Anticommuting sets for the Majorana–Hubbard model on a ring of eight sites

The γᵢ are Hermitian, with γᵢγⱼ + γⱼγᵢ = 2δᵢⱼ, and act on 16 states, of both fermion parities. A string is a Hermitian product such as iγ₁γ₂, and squares to 1. Enclose the lowest eigenvalue E₀ of
  (a) H = −2iγ₁γ₂ − 2iγ₁γ₈ − 2iγ₂γ₃ − 2iγ₃γ₄ − 2iγ₄γ₅ − 2iγ₅γ₆ − 2iγ₆γ₇ − 2iγ₇γ₈ + γ₂γ₃γ₄γ₅ + γ₃γ₄γ₅γ₆ + γ₄γ₅γ₆γ₇
  (b) H = 2iγ₁γ₂ + 2iγ₁γ₈ + 2iγ₂γ₃ + 2iγ₃γ₄ + 2iγ₄γ₅ + 2iγ₅γ₆ + 2iγ₆γ₇ + 2iγ₇γ₈ − γ₅γ₆γ₇γ₈

Bounds are rounded outwards (lower ones down, upper ones up). Percentages come from the rounded numbers as printed.

(a) Giving each term its own lowest eigenvalue, E₀ ≥ −19. These terms anticommute:
  iγ₁γ₂ with iγ₁γ₈, iγ₂γ₃, γ₂γ₃γ₄γ₅
  iγ₁γ₈ with iγ₇γ₈
  iγ₂γ₃ with iγ₃γ₄, γ₃γ₄γ₅γ₆
  iγ₃γ₄ with iγ₄γ₅, γ₄γ₅γ₆γ₇
  iγ₄γ₅ with iγ₅γ₆
  iγ₅γ₆ with iγ₆γ₇, γ₂γ₃γ₄γ₅
  iγ₆γ₇ with iγ₇γ₈, γ₃γ₄γ₅γ₆
  iγ₇γ₈ with γ₄γ₅γ₆γ₇
  γ₂γ₃γ₄γ₅ with γ₃γ₄γ₅γ₆
  γ₃γ₄γ₅γ₆ with γ₄γ₅γ₆γ₇
A sum Σ aP of mutually anticommuting strings squares to Σ a², so it is at least −√(Σ a²). Splitting the terms into such groups,
  −2iγ₁γ₂ − 2iγ₂γ₃ ≥ −√(4 + 4) = −2√2
  −2iγ₃γ₄ − 2iγ₄γ₅ ≥ −√(4 + 4) = −2√2
  −2iγ₅γ₆ − 2iγ₆γ₇ ≥ −√(4 + 4) = −2√2
  γ₃γ₄γ₅γ₆ + γ₄γ₅γ₆γ₇ ≥ −√(1 + 1) = −√2
  −2iγ₁γ₈ − 2iγ₇γ₈ ≥ −√(4 + 4) = −2√2
  γ₂γ₃γ₄γ₅ ≥ −1
and E₀ ≥ −1 − 9√2 ≥ −13.7280.

Putting a = ⟨P⟩ gives Σ⟨P⟩² ≤ 1 on any such set. These inequalities can be added with weights, even where the sets overlap. The weighted sets
  5 × {iγ₁γ₂, iγ₂γ₃}
  1 × {iγ₂γ₃, iγ₃γ₄}
  6 × {iγ₃γ₄, iγ₄γ₅}
  1 × {iγ₁γ₂, γ₂γ₃γ₄γ₅}
  2 × {iγ₅γ₆, γ₂γ₃γ₄γ₅}
  5 × {iγ₅γ₆, iγ₆γ₇}
  1 × {iγ₆γ₇, γ₃γ₄γ₅γ₆}
  2 × {γ₃γ₄γ₅γ₆, γ₄γ₅γ₆γ₇}
  6 × {iγ₁γ₈, iγ₇γ₈}
  1 × {iγ₇γ₈, γ₄γ₅γ₆γ₇}
add up to 6⟨iγ₁γ₂⟩² + 6⟨iγ₁γ₈⟩² + 6⟨iγ₂γ₃⟩² + 7⟨iγ₃γ₄⟩² + 6⟨iγ₄γ₅⟩² + 7⟨iγ₅γ₆⟩² + 6⟨iγ₆γ₇⟩² + 7⟨iγ₇γ₈⟩² + 3⟨γ₂γ₃γ₄γ₅⟩² + 3⟨γ₃γ₄γ₅γ₆⟩² + 3⟨γ₄γ₅γ₆γ₇⟩² ≤ 30. By Cauchy–Schwarz, with each squared coupling divided by its coefficient in that sum,
  ⟨H⟩² ≤ 30·(4/6 + 4/6 + 4/6 + 4/7 + 4/6 + 4/7 + 4/6 + 4/7 + 1/3 + 1/3 + 1/3) = 1270/7,
so E₀ ≥ −13.4696.

For an upper bound, start from the state with iγ₂γ₃ = iγ₄γ₅ = iγ₆γ₇ = iγ₁γ₈ = 1. With c = cos θ and s = sin θ, U = exp(iθG/2) has U†PU = cP + i·sPG if P anticommutes with G. Apply U in turn for
  G = iγ₁γ₇, c₁ = 12/13, s₁ = 5/13
  G = γ₁γ₃γ₄γ₅, c₂ = 15/17, s₂ = −8/17
  G = iγ₄γ₆, c₃ = 15/17, s₃ = −8/17
  G = γ₃γ₅γ₆γ₇, c₄ = 15/17, s₄ = −8/17
Only products of the fixed strings have nonzero means in the starting state, so ⟨iγ₁γ₂⟩ = −s₂ = 8/17, ⟨iγ₁γ₈⟩ = c₁c₂ = 180/221, ⟨iγ₂γ₃⟩ = c₂c₄ = 225/289, ⟨iγ₃γ₄⟩ = s₁s₂s₃c₄ − c₁s₄ = 32544/63869, ⟨iγ₄γ₅⟩ = c₃c₄ = 225/289, ⟨iγ₅γ₆⟩ = −s₃ = 8/17, ⟨iγ₆γ₇⟩ = c₁c₃ = 180/221, ⟨iγ₇γ₈⟩ = s₁c₄ − c₁s₂s₃s₄ = 27819/63869, ⟨γ₂γ₃γ₄γ₅⟩ = −c₂c₃ = −225/289, ⟨γ₃γ₄γ₅γ₆⟩ = s₁s₂c₄ − c₁s₃s₄ = −1368/3757, ⟨γ₄γ₅γ₆γ₇⟩ = −c₁c₄ − s₁s₂s₃s₄ = −49460/63869. This gives ⟨H⟩ = −2·(8/17) − 2·(180/221) − 2·(225/289) − 2·(32544/63869) − 2·(225/289) − 2·(8/17) − 2·(180/221) − 2·(27819/63869) − 225/289 − 1368/3757 − 49460/63869 ≤ −12.0617.

Hence −13.4696 ≤ E₀ ≤ −12.0617, a gap of 12% of the trial energy's depth below the spectrum's mean (at 0). Numerically (uncertified) E₀ ≈ −12.3315, so the lower bound has 81% of the slack. In the numerical ground state the sets have Σ⟨P⟩² ≈ 0.83, 0.83, 0.88, 0.81, 0.81, 0.83, 0.80, 0.78, 0.88, 0.81. Equality in the bound would need, among other things, ⟨iγ₁γ₂⟩ ≈ 0.74, ⟨γ₃γ₄γ₅γ₆⟩ ≈ −0.74 and ⟨iγ₃γ₄⟩ ≈ 0.64, where that state has 0.58, −0.55 and 0.58.

(b) Term by term, E₀ ≥ −17. These terms anticommute:
  iγ₁γ₂ with iγ₁γ₈, iγ₂γ₃
  iγ₁γ₈ with iγ₇γ₈, γ₅γ₆γ₇γ₈
  iγ₂γ₃ with iγ₃γ₄
  iγ₃γ₄ with iγ₄γ₅
  iγ₄γ₅ with iγ₅γ₆, γ₅γ₆γ₇γ₈
  iγ₅γ₆ with iγ₆γ₇
  iγ₆γ₇ with iγ₇γ₈
Grouping the terms,
  2iγ₁γ₂ + 2iγ₂γ₃ ≥ −√(4 + 4) = −2√2
  2iγ₃γ₄ + 2iγ₄γ₅ ≥ −√(4 + 4) = −2√2
  2iγ₅γ₆ + 2iγ₆γ₇ ≥ −√(4 + 4) = −2√2
  2iγ₁γ₈ + 2iγ₇γ₈ ≥ −√(4 + 4) = −2√2
  −γ₅γ₆γ₇γ₈ ≥ −1
and E₀ ≥ −1 − 8√2 ≥ −12.3138.

The weighted sets
  8 × {iγ₁γ₂, iγ₂γ₃}
  1 × {iγ₂γ₃, iγ₃γ₄}
  7 × {iγ₃γ₄, iγ₄γ₅}
  2 × {iγ₄γ₅, iγ₅γ₆}
  6 × {iγ₅γ₆, iγ₆γ₇}
  3 × {iγ₆γ₇, iγ₇γ₈}
  5 × {iγ₁γ₈, iγ₇γ₈}
  4 × {iγ₁γ₈, γ₅γ₆γ₇γ₈}
add up to 8⟨iγ₁γ₂⟩² + 9⟨iγ₁γ₈⟩² + 9⟨iγ₂γ₃⟩² + 8⟨iγ₃γ₄⟩² + 9⟨iγ₄γ₅⟩² + 8⟨iγ₅γ₆⟩² + 9⟨iγ₆γ₇⟩² + 8⟨iγ₇γ₈⟩² + 4⟨γ₅γ₆γ₇γ₈⟩² ≤ 36. By Cauchy–Schwarz,
  ⟨H⟩² ≤ 36·(4/8 + 4/9 + 4/9 + 4/8 + 4/9 + 4/8 + 4/9 + 4/8 + 1/4) = 145,
so E₀ ≥ −√145 ≥ −12.0416.

For an upper bound, start from the state with iγ₂γ₃ = iγ₄γ₅ = iγ₆γ₇ = iγ₁γ₈ = −1. Apply U in turn for
  G = iγ₂γ₈, c₁ = 15/17, s₁ = −8/17
  G = iγ₆γ₈, c₂ = 15/17, s₂ = −8/17
  G = iγ₄γ₆, c₃ = 15/17, s₃ = −8/17
  G = iγ₂γ₄, c₄ = 12/13, s₄ = −5/13
Then ⟨iγ₁γ₂⟩ = s₁c₄ + c₁s₂s₃s₄ = −32544/63869, ⟨iγ₁γ₈⟩ = −c₁c₂ = −225/289, ⟨iγ₂γ₃⟩ = −c₁c₄ + s₁s₂s₃s₄ = −49460/63869, ⟨iγ₃γ₄⟩ = s₁s₂s₃c₄ + c₁s₄ = −27819/63869, ⟨iγ₄γ₅⟩ = −c₃c₄ = −180/221, ⟨iγ₅γ₆⟩ = s₃ = −8/17, ⟨iγ₆γ₇⟩ = −c₂c₃ = −225/289, ⟨iγ₇γ₈⟩ = s₂ = −8/17, ⟨γ₅γ₆γ₇γ₈⟩ = −s₂s₃ = −64/289. This gives ⟨H⟩ = 2·(−32544/63869) + 2·(−225/289) + 2·(−49460/63869) + 2·(−27819/63869) + 2·(−180/221) + 2·(−8/17) + 2·(−225/289) + 2·(−8/17) + 64/289 ≤ −9.8430.

Hence −12.0416 ≤ E₀ ≤ −9.8430, a gap of 22% of the trial energy's depth below the spectrum's mean (at 0). Numerically E₀ ≈ −9.9482, so the lower bound has 95% of the slack. In the ground state the sets have Σ⟨P⟩² ≈ 0.83, 0.83, 0.89, 0.89, 0.83, 0.83, 0.89, 0.74. Equality in the bound would need, among other things, ⟨γ₅γ₆γ₇γ₈⟩ ≈ 0.75, ⟨iγ₁γ₂⟩ ≈ −0.75 and ⟨iγ₃γ₄⟩ ≈ −0.75, where that state has −0.39, −0.55 and −0.55.